Searching for the best lower bound from a fixed number of operators: one C=N bond and one lone pair of aminocarbene

Aminocarbene (CH₃N, SMILES [CH]N). Bond lengths in Å: C–N 1.29. We keep 6 electrons in 5 localized RHF/6-31G* orbitals, and freeze the other 10. Filled in the mean field: 1 = σ(C–N), 2 = π(C–N), 3 = sp(C). Empty: 4 = π*(C–N), 5 = σ*(C–N).

Let a_p and b_p remove an up and a down electron from orbital p, and E_pq = a_p†a_q + b_p†b_q. Then H = Σ h_pq E_pq + ½ Σ (pq|rs) (E_pq E_rs − δ_qr E_ps) is defined by these rounded integrals, with h_pq = h_qp and (pq|rs) = (qp|rs) = (rs|pq). Any others are set to zero. That can drop small repulsion integrals, apart from their mean field, which we add to h. With that and the rounding, this H is only a model of the active space. Energies are in millihartree.
h11 = −3807, h22 = −2831, h33 = −2557, h44 = −2520, h55 = −2400, h13 = −96, h15 = 67, h24 = 18, h35 = −152
(11|11) = 837, (11|22) = 588, (11|33) = 436, (11|44) = 525, (11|55) = 716, (22|22) = 571, (22|33) = 340, (22|44) = 444, (22|55) = 530, (33|33) = 639, (33|44) = 507, (33|55) = 486, (44|44) = 557, (44|55) = 544, (55|55) = 686
(12|12) = 71, (13|13) = 18, (14|14) = 21, (15|15) = 156, (23|23) = 10, (24|24) = 101, (25|25) = 27, (34|34) = 63, (35|35) = 39, (45|45) = 40
(11|13) = −6, (11|15) = −64, (11|24) = −37, (11|35) = 55, (22|13) = −7, (22|15) = −88, (22|24) = −93, (22|35) = 39, (33|13) = 23, (33|15) = 85, (33|24) = 86, (33|35) = −9, (44|13) = 9, (44|15) = 47, (44|24) = 50, (44|35) = 11, (55|13) = −2, (55|15) = −15, (55|24) = −7, (55|35) = 33
(12|23) = 5, (12|25) = −18, (12|34) = 23, (12|45) = 41, (13|15) = 20, (13|24) = 13, (13|35) = 16, (14|23) = 9, (14|25) = 21, (14|34) = 15, (14|45) = 14, (15|24) = 96, (15|35) = −14, (23|25) = 7, (23|34) = 23, (23|45) = 8, (24|35) = −12, (25|34) = 8, (34|45) = 23

E₀ is the lowest energy of this finite-basis H for 6 electrons with total spin 0. ⟨H⟩ is linear in the moments γ_pq = ⟨E_pq⟩ and Γ(pq|rs) = ⟨E_pq E_rs⟩ − δ_qr γ_ps, the spin-free one- and two-electron reduced density matrices (RDMs). As H is real, we can take the state to be real, with γ_pq = γ_qp and Γ(pq|rs) = Γ(rs|pq) = Γ(qp|sr). Minimizing ⟨H⟩ over all values of the moments that meet a chosen set of necessary conditions is a semidefinite program, and gives a lower bound (the variational 2-RDM method, or bootstrap).

Our operators are the excitations E_pq, the triplet excitations M_pq = √6 b_p†a_q, the singlet pairs S_pq = b_q a_p + b_p a_q, the triplet pairs T_pq = √6 a_q a_p, the hole pairs S† and T†, and c_p = √2 a_p and c†. The square roots only clear fractions. Averaging a state over all directions of its spin leaves γ and Γ unchanged, so we always do so, for trial states too. Then γ and Γ determine the averages of our operators' products. Normal ordering gives
⟨E_pq†E_rs⟩ = δ_pr γ_qs + Γ(qp|rs)
⟨T_pq†T_rs⟩ = Γ(pr|qs) − Γ(ps|qr)
For holes, add 2δ_pq w_rs + 2δ_rs w_pq − δ_ps w_rq − δ_rq w_ps to each Γ(pq|rs), where w = δ − γ.

The N-representability conditions that we impose are:
- Sum rules, two for the number of electrons and one for the total spin: Σ γ_pp = 6, Σ_r Γ(pq|rr) = 5γ_pq and Σ_r Γ(pr|rq) = −γ_pq.
- Box bounds: 0 ≤ γ_pp ≤ 2, 0 ≤ Γ(pp|qq) ≤ 4, and any other γ is within ±1 and Γ within ±2.
- ⟨A†A⟩ ≥ 0 for each single operator A above.
- The square O†O has ⟨O†O⟩ ≥ 0 for every real combination O of the operators in a chosen basis, so that their moment matrix ⟨A†B⟩ is positive semidefinite. It has a block for each type of operator, and the constant 1 counts as type E. Complete blocks give the P (S, T), Q (S†, T†) and G (E, M) conditions.

This H is small enough to diagonalize, so we do that first. To make a trial state, we take the main kets of the exact lowest state, and optimize and round their amplitudes. This trial state, which we don't normalize, gives an upper bound. In its kets, pq creates the singlet pair a_p†b_q† + a_q†b_p†, and pp creates a_p†b_p†.
ψ = 500|11 22 33⟩ − 50|11 33 44⟩ − 49|11 22 44⟩ − 27|22 33 55⟩ + 20|11 24 33⟩ − 16|15 24 33⟩ − 9|11 22 55⟩ + 8|12 33 45⟩ − 6|11 33 55⟩ + 5|11 24 35⟩ + 5|15 33 44⟩ − 4|13 22 55⟩ − 4|22 33 44⟩ + 4|33 44 55⟩ + 3|11 22 35⟩ − 3|11 25 34⟩ + 3|22 44 55⟩ − 2|15 22 44⟩
Its energy is U ≈ −11126.995, and its correlation energy, counted from its first ket, is 42. The orbitals hold 1.99, 1.97, 1.98, 0.05 and 0.01 electrons. By the gap we mean U minus the lower bound, and by a gain or loss a rise or fall of the lower bound. We also solve with complete blocks beforehand, and use that bound and E₀ to judge our progress and decide when to stop.

We start with these operators in the basis:
Complete blocks: M, S, S†
The bound is then −11250.6.

We may add 12 operators, and want the smallest gap. We first choose them greedily. At each step we look for single operators or small groups that would rule out the current minimizer, and shortlist them, mainly by cheap estimates that use ψ. We try each candidate by solving again, and keep the one that raises the bound most per operator. Those that we show or work through are picked afterwards: the winner, and a sample that favours large gains and violations. Choices are made before rounding, and ties or very near ties are broken arbitrarily. Gains, losses and computed bounds follow from the rounded gaps, so a very small gain or loss shows as zero. Moments, matrix entries, weights and other diagnostics are each rounded from unrounded values, so they can disagree in the last digits, or show as zero when small. Numbers are computed in floating point unless they are called proved. Proved bounds are rounded outwards, and the windows between them come from the printed numbers, as do percentages. By the minimizer we mean the optimal moments, taken near their analytic centre if they aren't unique.

The dual solution is a certificate: it writes ⟨H⟩ as the bound plus nonnegative terms, such as weighted squares. A term's slack is its value in ψ, so the slacks add up to the gap and show where the bound, or ψ, falls short. In a tight certificate, an operator's square can therefore have a large weight only if the operator nearly annihilates ψ. A certificate's split into squares isn't unique, so squares that we quote in different places can come from different splits. If a square averages to −v at the minimizer, forcing it up to zero should raise the bound by about kv²/2, where k is its stiffness. A new operator often gains more than that, since it allows other squares too. One extra solve gives the stiffness of every square: 1/k = gᵀ(∇²Φ)⁻¹g, where g is the gradient of that average with respect to the independent moments, and Φ = −μ Σ log det is the interior-point solver's barrier, summed over the blocks and scalar inequalities, at the central path's point with μ = gap/200.

Step 1. The gap is 123.6. We try 22 candidates, and show 13.
Slack in each block or other part of the certificate, leaving out any that rounds to zero: single operators 2, M 110, S† 12.
(a) The minimizer has Γ(15|22) = 0.35 (0.00 in ψ; coefficient −176 in ⟨H⟩, counting every term with this moment) and Γ(12|25) = −0.30 (0.00 in ψ; coefficient −36 in ⟨H⟩). For A = T12† and B = T25†,
⟨A†A⟩ = 6 − 3γ11 − 3γ22 + Γ(11|22) − Γ(12|21) = 0.11
⟨A†B⟩ = 3γ15 + Γ(12|25) − Γ(15|22) = −0.64, ⟨B†B⟩ = 6 − 3γ22 − 3γ55 + Γ(22|55) − Γ(25|52) = 0.23
So O = A + 0.9B has ⟨O†O⟩ = −0.86, against 0.050 in ψ.
Adding T12† and T25† would give the enlarged matrix the lowest eigenvalue −0.48, whose eigenvector's square has stiffness 140, which suggests a gain of 16. They gain 25.5.
(b) The minimizer has γ44 = 0.37 (0.05 in ψ) and γ24 = 0.23 (0.07 in ψ; coefficient 36 in ⟨H⟩). For A = T34† and B = T23†,
⟨A†A⟩ = 6 − 3γ33 − 3γ44 + Γ(33|44) − Γ(34|43) = 0
⟨A†B⟩ = 3γ24 + Γ(23|34) − Γ(24|33) = 0.37, ⟨B†B⟩ = 6 − 3γ22 − 3γ33 + Γ(22|33) − Γ(23|32) = 0.18
So O = A − 0.8B has ⟨O†O⟩ = −0.48, against 0.003 in ψ.
Adding T23† and T34† would give eigenvalue −0.29 and stiffness 140, so we expect 5.9. They gain 17.0.
(c) The minimizer has Γ(15|24) = −1.05 (−0.15 in ψ; coefficient 192 in ⟨H⟩), γ22 = 1.77, γ55 = 0.20, Γ(15|51) = −0.13 and Γ(24|42) = −0.16. For O = E15 + 0.5 E42,
⟨O†O⟩ = [γ55 + Γ(15|51)] + 0.25[γ22 + Γ(24|42)] + Γ(15|24) = 0.07 + 0.40 − 1.05 = −0.58, against 0.35 in ψ.
Adding E15 and E42 would give eigenvalue −0.46 and stiffness 420, so we expect 44. They gain 62.5.
Gains from other candidates: E14, E34 and E52 → 26.5; E15, E24 and E42 → 79.8; E15, E24 and E51 → 49.8; E25, E41 and E43 → 23.9; T12, T25 and T45 → 22.8; T12 and T45 → 7.3; T12†, T14† and T25† → 43.7; T12†, T25† and T45† → 43.3; T12† and T45† → 37.6; T14† and T25† → 29.0.
We keep E15 and E42. The new certificate has E42 in the square of E15 + 0.23 E42, with weight 329, and its cross terms with E42 supply 151 of the coefficient 192 of Γ(15|24) in ⟨H⟩.

Step 2. The gap is 61.1. We try 22 candidates, and show 9.
Slack by part: single operators 1, E 17, M 31, S† 12.
Terms with most slack, taking at most one from each block: the square of E15 + 0.23 E42 with weight 329 has 17; the square of M15 + 0.88 M11 − 0.77 M22 − 0.75 M35 + … with weight 29 has 8.
(a) The minimizer has Γ(15|42) = −0.19 (0.02 in ψ; coefficient 192 in ⟨H⟩), Γ(15|24) = −0.38 (−0.15 in ψ; coefficient 192 in ⟨H⟩), Γ(24|42) = −0.18 (−0.01 in ψ; coefficient 101 in ⟨H⟩), γ22 = 1.84, γ44 = 0.31, γ55 = 0.13, Γ(15|51) = −0.04 and Γ(24|24) = −0.34. For O = E15 + 0.9 E24 + 0.4 E42,
⟨O†O⟩ = [γ55 + Γ(15|51)] + 0.81[γ44 + Γ(24|42)] + 0.16[γ22 + Γ(24|42)] + 1.8Γ(15|42) + 0.8Γ(15|24) + 0.72Γ(24|24) = 0.09 + 0.11 + 0.27 − 0.34 − 0.30 − 0.24 = −0.41, against 0.14 in ψ.
Adding E24 would give eigenvalue −0.22 and stiffness 450, so we expect 11. It gains 17.3.
(b) The minimizer has Γ(24|35) = 0.41 (0.05 in ψ; coefficient −24 in ⟨H⟩), γ55 = 0.130, Γ(15|53) = −0.022 and Γ(35|53) = −0.03. For O = E35 − 0.9 E15 − 0.4 E42,
⟨O†O⟩ = [γ55 + Γ(35|53)] + 0.81[γ55 + Γ(15|51)] + 0.16[γ22 + Γ(24|42)] − 1.8Γ(15|53) − 0.8Γ(24|35) + 0.72Γ(15|24) = 0.100 + 0.073 + 0.266 + 0.040 − 0.328 − 0.274 = −0.123, against 0.19 in ψ.
Adding E35 would give eigenvalue −0.069 and stiffness 390, so we expect 0.9. It gains 3.4.
(c) The minimizer has Γ(11|22) = 3.52 (3.92 in ψ) and Γ(15|22) = 0.18 (0.00 in ψ; coefficient −176 in ⟨H⟩). For A = T12† and B = T25†,
⟨A†A⟩ = 6 − 3γ11 − 3γ22 + Γ(11|22) − Γ(12|21) = 0.01
⟨A†B⟩ = 3γ15 + Γ(12|25) − Γ(15|22) = −0.41, ⟨B†B⟩ = 6 − 3γ22 − 3γ55 + Γ(22|55) − Γ(25|52) = 0.33
So O = A + 0.7B has ⟨O†O⟩ = −0.40, against 0.029 in ψ.
Adding T12† and T25† would give eigenvalue −0.27 and stiffness 160, so we expect 5.8. They gain 8.6.
Gains from other candidates: E22 → 2.4; E24, E35 and E51 → 42.5; E51 → 13.1; T12†, T14† and T25† → 14.8; T23† and T34† → 13.9; T23†, T34† and T45† → 19.7.
We keep E24, which moves an electron from π*(C–N) to π(C–N). Since E24 puts an electron into the nearly full π(C–N), it nearly annihilates ψ, and its square averages to only 0.040 there. The new certificate has E24 in the square of E15 + 0.24 E24 + 0.2 E42, with weight 369, and its cross terms with E24 supply 179 of the coefficient 192 of Γ(15|42) in ⟨H⟩.

Step 3. The gap is 43.8. We try 22 candidates, and show 10.
Terms with most slack: the square of E15 + 0.24 E24 + 0.2 E42 with weight 369 has 11; the square of M25 + 0.46 M21 − 0.12 M14 − 0.11 M23 + … with weight 134 has 7; the square of S11† + 0.29 S22† + 0.22 S33† + 0.15 S55† + … with weight 123 has 4.4.
(a) The minimizer has Γ(15|24) = −0.30 (−0.15 in ψ; coefficient 192 in ⟨H⟩) and Γ(15|15) = −0.26 (−0.11 in ψ; coefficient 156 in ⟨H⟩). For A = E15, B = E24, C = E42 and D = E51,
⟨A†A⟩ = γ55 + Γ(15|51) = 0.052
⟨A†B⟩ = Γ(15|42) = 0.029, ⟨B†B⟩ = γ44 + Γ(24|42) = 0.10
⟨A†C⟩ = Γ(15|24) = −0.30, ⟨B†C⟩ = Γ(24|24) = −0.27, ⟨C†C⟩ = γ22 + Γ(24|42) = 1.86
⟨A†D⟩ = Γ(15|15) = −0.26, ⟨B†D⟩ = Γ(15|24) = −0.30, ⟨C†D⟩ = Γ(15|42) = 0.03, ⟨D†D⟩ = γ11 + Γ(15|51) = 1.93
So O = A + 0.7B + 0.2C + 0.2D has ⟨O†O⟩ = −0.088, against 0.030 in ψ.
Adding E51 would give eigenvalue −0.062 and stiffness 5100, so we expect 10. It gains 14.1.
(b) The minimizer has Γ(25|34) = −0.50 (−0.04 in ψ; coefficient 16 in ⟨H⟩), γ33 = 1.92, γ55 = 0.07, Γ(25|52) = −0.03 and Γ(34|43) = −0.05. For O = E25 + 0.3 E43,
⟨O†O⟩ = [γ55 + Γ(25|52)] + 0.09[γ33 + Γ(34|43)] + 0.6Γ(25|34) = 0.040 + 0.168 − 0.300 = −0.092, against 0.15 in ψ.
Adding E25 and E43 would give eigenvalue −0.089 and stiffness 500, so we expect 2.0. They gain 2.9, though neither helps alone.
Gains from other candidates: the constant → 1.9; E11 → 2.4; E22 → 3.2; E35 → 9.0; E35, E51 and E53 → 26.6; E53 → 5.0; T23†, T34† and T45† → 11.1; T23† and T45† → 4.6.
We keep E51, which moves an electron from σ(C–N) to σ*(C–N). The new certificate has E51 in the square of E15 + 0.25 E24 + 0.16 E42 + 0.11 E51, with weight 401, and its cross terms with E51 supply 84 of the coefficient 156 of Γ(15|15) in ⟨H⟩.

In tables, O combines the new operators, and perhaps some already in the basis, so that its square has a negative average at the minimizer.

Steps 4 to 9, showing only what we keep:
step | gap | add | O | ⟨O†O⟩ | in ψ | gain
4 | 29.71 | E35 | E35 − 0.6 E24 − 0.3 E42 | −0.26 | 0.10 | 11.16
5 | 18.55 | E22, E33 | E15 − 0.6 E22 + 0.54 E33 + 0.1 E51 | −0.075 | 0.046 | 8.65
6 | 9.90 | E11 | E15 − E24 + 0.6 E11 − 0.6 E33 | −0.032 | 0.030 | 2.05
7 | 7.85 | E53 | E24 − 0.25 E11 + 0.2 E33 + 0.1 E42 + 0.08 E51 − 0.05 E53 | −0.0043 | 0.0059 | 1.06
8 | 6.79 | E44 | E35 − 0.22 E33 + 0.21 E11 − 0.2 E44 + 0.03 E53 | −0.0037 | 0.0050 | 1.04
9 | 5.75 | E21, E45 | E45 + 0.7 E21 | −0.017 | 0.0035 | 0.97

With 12 operators added, the bound is −11131.78 and the gap is 4.78.

Later choices can make earlier ones redundant, so we next try swaps. We take out each of the added operators in turn, try up to 20 likely others in its place, and list the best of them. For up to seven rounds we make the best swap, unless it gains very little. After the first round, a table may show only the best swap and a random sample of the others.

Swap 1. The gap is 4.78.
Terms with most slack: the square of E15 + 0.63 E24 − 0.29 E35 + 0.23 E33 + … with weight 298 has 0.6; the square of M45 − 0.34 M34 − 0.31 M23 + 0.27 M21 + … with weight 40 has 0.6; the square of S34† + 0.53 S14† + 0.44 S23† + 0.42 S25† + … with weight 105 has 0.36.
The off-diagonal moments that lower the minimizer's energy most, relative to ψ, are Γ(15|33) = −0.042 (−0.016 in ψ; coefficient 170 in ⟨H⟩), Γ(22|24) = 0.101 (0.078 in ψ; coefficient −186 in ⟨H⟩), Γ(11|24) = 0.18 (0.14 in ψ; coefficient −74 in ⟨H⟩) and Γ(15|15) = −0.126 (−0.107 in ψ; coefficient 156 in ⟨H⟩).
take out | gap without it | put in | gap then
E11 | 6.05 | 1 | 5.00
E15 | 43.4 | E25 | 41.9
E21 | 5.75 | 1 | 5.63
E22 | 5.51 | 1 | 4.77
E24 | 22.18 | 1 | 20.56
E33 | 9.46 | 1 | 5.56
E35 | 9.83 | E23 | 8.00
E42 | 34.5 | E34 | 34.0
E44 | 6.29 | 1 | 5.12
E45 | 5.75 | 1 | 5.63
E51 | 19.61 | 1 | 19.06
E53 | 6.00 | E34 | 5.59
These swaps would gain very little, if anything, so we stop.

A greedy search favours the blocks that it has already opened. So for each block that lacks more than 5 operators at the start, we also try filling it first, and using the others only once it stops gaining. In both stages we undo any last steps that gain little per operator. These are the operators picked, with the gap after each:
Block E first: we end with the same operators as the greedy search.
Block T first: T12, T14, T25 and T45 → 93.1; T23 → 85.8; E15 and E42 → 55.9; E24 and E51 → 29.16; E35 → 18.55; E22 and E33 → 9.90.
Block T† first: T12† and T45† → 86.0; T23† → 78.4; T25† → 74.4; E15 and E42 → 41.7; E51 → 31.9; E24 → 22.96; E35 → 16.71; T14† → 12.69; E22 → 10.13; the constant → 7.37.
We also try a beam search, with a tighter shortlist. It extends each basis by only its most promising candidates, and keeps the best four such bases of each size, counting those with equal gaps as one. It picks these, with the gap after each: E15 and E42 → 61.1; E24, E35 and E51 → 18.55; E53 → 17.17; E11, E33 and E44 → 6.42; the constant → 5.79; E21 and E45 → 4.77.

We can also work downwards, by completing blocks and then repeatedly dropping the new operators that the certificate needs least, until few enough are left:
blocks completed | new operators | gap with them all | left after pruning | gap
E | 26 | 2.578 | 1, E15, E21, E24, E25, E33, E35, E42, E44, E45, E51, E53 | 5.01
all | 56 | 1.646 | 1, E15, E21, E24, E25, E33, E35, E42, E44, E45, E51, E53 | 5.01

The best choice that we kept is the constant, E11, E15, E21, E24, E33, E35, E42, E44, E45, E51 and E53, with a gap of 4.77 against the greedy 4.78. It has 11 operators in common with the greedy choice.

Completing every block, which gives all of P, Q and G, would leave a gap of 1.646. Adding the T1 and T2 conditions as well, ⟨O†O + OO†⟩ ≥ 0 for every cubic O, would leave 0.254.

The sum-of-squares certificate for the conditions that we chose, rounded to rational numbers and verified in exact arithmetic, proves E₀ ≥ −11131.77. These are some of its main squares:
weight | operator | slack
540 | E15 + 0.23 E24 + 0.23 E33 − 0.42 + … | 0.46
113 | E24 − 0.39 E35 + 0.22 E33 − 0.21 E11 + … | 0.32
112 | S11† + 0.19 S22† + 0.09 S33† + 0.07 S55† + … | 0.10
84 | S33† + 0.61 S13† + 0.17 S22† + 0.16 S24† + … | 0.08
56 | S55 + 0.39 S44 + 0.16 S15 − 0.07 S35 + … | 0.16
43 | M24 + 0.57 M35 + 0.54 M15 + 0.31 M22 + … | 0.31
Since E15 puts an electron into the nearly full σ(C–N), it nearly annihilates ψ, and its square averages to only 0.019 there.
To see why S11† and S55† go together, note that S11†|22 33 55⟩ = S55†|11 22 33⟩. These kets have amplitudes −27 and 500 in ψ, so they cancel in S11† + 0.054 S55†. Its square averages to 0.00031 in ψ, against 0.012 for S11† alone.

With the trial state, we have proved −11131.77 ≤ E₀ ≤ −11126.99, a window of 4.78, or 11% of ψ's correlation energy. Our earlier diagonalization gave E₀ ≈ −11127.22, so the lower bound is off by 4.55 and the upper by 0.23.